Three charges: bounding the mean distance between particles 1 and 2 from both sides by a moment bootstrap

Particles 1, 2 and 3 move with masses 1, 1 and 4 and charges −1, −1 and 2, and their centre of mass is at rest. The distances of 1 and 2 from 3 are a and b, and from each other u. Throughout, ∇² stands for Σ∇ᵢ²/mᵢ and ∇f·∇g for Σ∇ᵢf·∇ᵢg/mᵢ, summed over the moving particles. E is the ground-state energy. In units with ħ = 1, in which the Coulomb energy of unit charges at unit distance is 1,
  H = −∇²/2 + V, with V = −2/a − 2/b + 1/u.
Take it as known from a trial state that E ≤ −2.3121. The trial state's other means are not bounds, however. The task is to bound the mean distance between particles 1 and 2 in the exact state, without a basis set.

Use Hylleraas's coordinates s = a + b, t = a − b and u. Let p = ab, and let c = (a² + b² − u²)/(2ab) be the cosine of the angle at 3. So V = 1/u − 2s/p, and the configurations are |t| ≤ u ≤ s. The lowest state is unique and has no nodes, so it is a function of s, t and u that is even in t. With Δ = ∇²,
  |∇s|² = 5/2 + c/2, |∇t|² = 5/2 − c/2, |∇u|² = 2, ∇s·∇t = 0, ∇s·∇u = s(1 − c)/u, ∇t·∇u = t(1 + c)/u, Δs = 5s/(2p), Δt = −5t/(2p), Δu = 4/u.
The quantity to bound is the mean of O = u. In the trial state, which comes from a large variational calculation, this mean is about 1.72 (computed).

Let ψ be the lowest state, ⟨X⟩ the mean of X with weight |ψ|², and g = ∇ ln ψ. For any function f, ⟨f(H − E)⟩ = 0, which after integrating by parts reads
  ⟨f|g|²/2 + f(V − E) − Δf/4⟩ = 0.
For any vector field Y, integrating by parts gives
  ⟨Y·g + div Y/2⟩ = 0,
where div(h∇v) = ∇h·∇v + hΔv. Here Y and ∇f must stay bounded near the charges, have no jumps, and grow at most like a power, so that no boundary term is left. The bootstrap keeps a few of these identities, forgets that they come from a wave function, and allows any probability distribution of the configuration and of g that satisfies them. The bound is the most extreme mean of any allowed distribution. An identity that this distribution already satisfies can't improve it alone. One that it violates may not either, if other distributions tie with it. To prove a bound, add the identities with multipliers, so that f and Y become sums, and κ multiplies the virial theorem, ⟨|g|²/2 − V′/2⟩ = 0, where V′ is the derivative of V with respect to a dilation, which multiplies each term by its degree in length. Completing the square in g gives
  ⟨f(V − E) − κV′/2 − Δf/4 + div Y/2 − |Y|²/(2(f + κ))⟩ ≤ 0, provided that f ≥ 0 and f + κ ≥ 0.
As f ≥ 0, this stays true with E raised to −2.3121. Call the function in these brackets U. Then if O + U ≥ C everywhere, ⟨O⟩ ≥ C, and if O − U ≤ C everywhere, ⟨O⟩ ≤ C. “Proved” means that this was verified rigorously for all configurations by Bernstein subdivision. Proved bounds are rounded outwards. Limits are for ε → 0⁺, and a vanishing probability can still add to a mean that is large there. The distributions are rounded, so they meet even the kept identities only to within about 3% of their terms.

Each round scans a list of 25 simple identities for single additions, taking each f with its matching Y. It also looks for groups, by adding all the identities up to some degree and, if they gain, dropping the least useful in turn. It sets aside additions that gain too little, are numerically doubtful, or would bring more than 8 new identities or 18 in all. Of the rest it keeps the one with the largest estimate of ln(old gap/new gap)/(n + 1), even if another has a better bound. Here n is the number of identities added, and the gap is to the trial state's mean of O. Any other additions shown are picked afterwards, and only if their bounds are worse and don't nearly tie. The tests on the distributions also come afterwards, and play no part in the choice.

First the lower bound. Start with (1) and (2):
  (1) f = 1: ⟨|g|²⟩/2 + ⟨1/u⟩ − 2⟨s/p⟩ − E = 0.
  (2) Y = ∇s: ⟨∇s·g⟩ + 5⟨s/p⟩/4 = 0.
With f = 0.437 and Y = 0.7∇s, ⟨O⟩ ≥ 0.65 is proved.
The allowed distribution with the smallest ⟨O⟩ is about this one (computed), which no wave function has:
  probability 0.989 at s = 1/ε + 0.68, t = 0.61, u = 0.68 (both far away, in the same direction from 3), with g = −1.6∇s
  probability 0.011 at s = 1/ε + 0.5, t = 0, u = 0.5 (both far away, in the same direction from 3), with g = −1.6∇s
  probability 1.9ε at s = 2 + ε, t = 2, u = 2 (particle 2 at 3, in line on the same side of 3), with g = −1.6∇s

Round 1. Some of the candidate identities, tested on this distribution with E = −2.3121:
  (3) Y = u∇s: ⟨u∇s·g⟩ + ⟨s(1 − c)/u⟩/2 + 5⟨su/p⟩/4 = 0.
    Here the left side is −3.25 + 0 + 9.50 ≈ 6.25.
  (4) Y = u∇u: ⟨u∇u·g⟩ + 3 = 0.
    Here the left side is 0 + 3.00 ≈ 3.00.
  (5) f = s: ⟨s|g|²⟩/2 + ⟨s/u⟩ − 5⟨s/p⟩/8 − 2⟨s²/p⟩ − E⟨s⟩ = 0.
    Here the left side tends to +∞.
  (6) The virial theorem, from ⟨[H, G]⟩ = 0 for the generator G of dilations: ⟨|g|²⟩/2 + ⟨1/u⟩/2 − ⟨s/p⟩ = 0.
    Here the left side is 3.84 + 0.74 − 3.80 ≈ 0.78.
  (7) f = u: ⟨u|g|²⟩/2 − ⟨1/u⟩ + 1 − 2⟨su/p⟩ − E⟨u⟩ = 0.
    Here the left side is 2.6 − 1.5 + 1.0 − 15.2 + 1.6 ≈ −11.5.
  (8) Y = s∇s: ⟨s∇s·g⟩ + ⟨5 + c⟩/4 + 5⟨s²/p⟩/4 = 0.
    Here the left side tends to −∞.
  (9) Y = ∇u: ⟨∇u·g⟩ + 2⟨1/u⟩ = 0.
    Here the left side is 0 + 2.95 ≈ 2.95.
  (10) f = t²: ⟨t²|g|²⟩/2 + ⟨c − 5⟩/4 + ⟨t²/u⟩ + 5⟨t²/p⟩/4 − 2⟨st²/p⟩ − E⟨t²⟩ = 0.
    Here the left side is 1.4 − 1.0 + 0.5 + 9.5 − 30.4 + 0.9 ≈ −19.1.
  (11) Y = t²∇s: ⟨t²∇s·g⟩ + 5⟨st²/p⟩/4 = 0.
    Here the left side is −1.8 + 19.0 ≈ 17.2.
Adding identities to those kept so far would give (computed):
  (6): ⟨O⟩ ≥ 0.75
  (3) and (7): no gain (meaning under about 1% of what is left to gain)
  (3), (4), (5), (6) and (8): ⟨O⟩ ≥ 1.36
  (9): ⟨O⟩ ≥ 0.90
  (10) and (11): no gain
Keep (3), (4), (5), (6) and (8). Leaving one of them out would give, for example (computed):
  (3), (4), (5) and (6) alone: ⟨O⟩ ≥ 1.12
  (3), (4), (5) and (8) alone: ⟨O⟩ ≥ 1.09
With f = 0.02 + 0.282s, Y = (0.7 + 0.35s + 0.102u)∇s + 0.23u∇u and κ = 0.6, ⟨O⟩ ≥ 1.34 is proved.
One more round was tried, but did not end in a better proved bound.

Now the upper bound. Start with (1) and (2).
No bound is found with these alone, so the search first adds (3), (7) and (12):
  (12) Y = t∇t: ⟨t∇t·g⟩ + ⟨5 − c⟩/4 − 5⟨t²/p⟩/4 = 0.
With f = 1.47 + 1.412u and Y = (2.6 + 1.13u)∇s − 1.13t∇t, ⟨O⟩ ≤ 2.75 is proved.
The allowed distribution with the largest ⟨O⟩ is about this one (computed), which no wave function has:
  probability 0.64 at s = 2.46, t = 1.27, u = 1.27 (in line on the same side of 3), with g = −1.24∇s + 0.44∇t
  probability 0.33 at s = 0.97, t = 0, u = 0.8 (111° apart as seen from 3), with g = −1.35∇s
  probability 0.03 at s = 45, t = 40, u = 40 (in line on the same side of 3), with g = −0.825∇s + 0.78∇t
  probability 0.77ε² at s = 1/ε + ε, t = 1/ε, u = 1/ε (particle 2 at 3, particle 1 far away, in line on the same side of 3), with g = −0.8∇s + 0.8∇t
  probability 0.42ε at s = 1/ε + 1, t = 1/ε, u = 1/ε + 1 (particle 1 far away, in line on opposite sides of 3), with g = −0.8∇s + 0.8∇t

Round 1. Some of the candidate identities, tested on this distribution with E = −2.3121:
  (4) as above.
    Here the left side is 1.33 + 3.00 ≈ 4.33.
  (9) as above.
    Here the left side is −0.12 + 1.83 ≈ 1.71.
Adding identities to those kept so far would give (computed):
  (4): ⟨O⟩ ≤ 2.53
  (4) and (9): ⟨O⟩ ≤ 2.23
  (9): ⟨O⟩ ≤ 2.52
Keep (4) and (9). With f = 1.66 + 1.956u and Y = (2.8 + 2u)∇s − 1.13t∇t + (0.3 + 0.23u)∇u, ⟨O⟩ ≤ 2.25 is proved.

Round 2. Some of the candidate identities:
  (13) Y = s∇u: ⟨s∇u·g⟩ + ⟨s(5 − c)/u⟩/2 = 0.
  (14) Y = u²∇u: ⟨u²∇u·g⟩ + 4⟨u⟩ = 0.
  (15) f = s²: ⟨s²|g|²⟩/2 − ⟨5 + c⟩/4 + ⟨s²/u⟩ − 5⟨s²/p⟩/4 − 2⟨s³/p⟩ − E⟨s²⟩ = 0.
  (16) Y = st∇t: ⟨st∇t·g⟩ + ⟨s(5 − c)⟩/4 − 5⟨st²/p⟩/4 = 0.
Adding identities to those kept so far would give (computed):
  (5) and (8): no gain
  (6): no gain
  (8), (10), (11), (13), (14), (15) and (16): ⟨O⟩ ≤ 1.86
Keep (8), (10), (11), (13), (14), (15) and (16). Leaving one of them out would give, for example (computed):
  (8), (10), (11), (13), (14) and (15) alone: ⟨O⟩ ≤ 2.22
  (8), (10), (13), (14), (15) and (16) alone: ⟨O⟩ ≤ 2.22
With f = 1.3728 + 1.083u + 0.02s² + 0.1918t² and Y = (2.2 + 0.17s + 0.87u + 0.259t²)∇s + (−0.52t − 0.08st)∇t + (−0.13 − 0.01s + 0.2u + 0.0248u²)∇u, ⟨O⟩ ≤ 1.862 is proved.
The allowed distribution with the largest ⟨O⟩ is about this one (computed), which no wave function has:
  probability 0.855 at s = 2.51, t = 1.09, u = 2.02 (98° apart as seen from 3), with g = −1.2∇s + 0.2∇t − 0.089∇u
  probability 0.11 at s = 3, t = 1, u = 1 (in line on the same side of 3), with g = −1.36∇s + 0.27∇t − 0.023∇u
  probability 0.035 at s = 0.69, t = 0.58, u = 0.58 (in line on the same side of 3), with g = −1.4∇s + 0.16∇t + 0.0061∇u
  probability 0.3ε⁴ at s = 1/ε² + 1/ε, t = 1/ε², u = 1/ε² (both far away, in line on the same side of 3), with g = −1.22∇s + 0.378∇t − 0.12∇u
  probability 0.21ε² at s = 1.6/ε, t = 0.6/ε, u = 1.6/ε (both far away, in line on opposite sides of 3), with g = −0.775∇s + 0.639∇t − 0.528∇u
  probability 0.13ε at s = 0.6 + ε, t = 0, u = ε (particles 1 and 2 together), with g = −1.67∇s + 0.099∇u
  probability 0.012ε at s = 8 + ε, t = 8, u = 8 (particle 2 at 3, in line on the same side of 3), with g = −1.15∇s + 0.393∇t − 0.13∇u

Round 3. Some of the candidate identities, tested on this distribution with E = −2.3121:
  (5) as above.
    Here the left side is 5.2 + 1.5 − 1.6 − 10.8 + 5.8 ≈ 0.1.
  (17) Y = su∇s: ⟨su∇s·g⟩ + ⟨s²(1 − c)/u⟩/2 + ⟨u(5 + c)⟩/4 + 5⟨s²u/p⟩/4 = 0.
    Here the left side is −17.1 + 1.5 + 2.3 + 13.5 ≈ 0.2.
  (6) as above.
    Here the left side is 2.09 + 0.36 − 2.56 ≈ −0.11.
  (18) f = su: ⟨su|g|²⟩/2 + ⟨s(c − 3)/u⟩/2 + ⟨s⟩ − 5⟨su/p⟩/8 − 2⟨s²u/p⟩ − E⟨su⟩ = 0.
    Here the left side is 11.4 − 2.1 + 2.5 − 2.6 − 21.6 + 12.8 ≈ 0.4.
  (19) Y = s²∇u: ⟨s²∇u·g⟩ + ⟨s²(3 − c)/u⟩ = 0.
    Here the left side is −10.3 + 10.5 ≈ 0.2.
Adding identities to those kept so far would give (computed):
  (5): ⟨O⟩ ≤ 1.850
  (6): ⟨O⟩ ≤ 1.832
  (17) and (18): ⟨O⟩ ≤ 1.781
  (19): no gain
Keep (17) and (18). Leaving one of them out would give, for example (computed):
  (17) alone: ⟨O⟩ ≤ 1.855
  (18) alone: ⟨O⟩ ≤ 1.853
With f = 0.6996 + 0.2418u + 0.005s² + 0.326su + 0.147t² and Y = (1.13 + 0.088s + 0.144u + 0.4su + 0.19t²)∇s + (−0.173t − 0.175st)∇t + (−0.22 + 0.155s − 0.14u + 0.1u²)∇u, ⟨O⟩ ≤ 1.783 is proved.
One more round was tried, but did not end in a better proved bound.

Together, 1.34 ≤ ⟨O⟩ ≤ 1.783.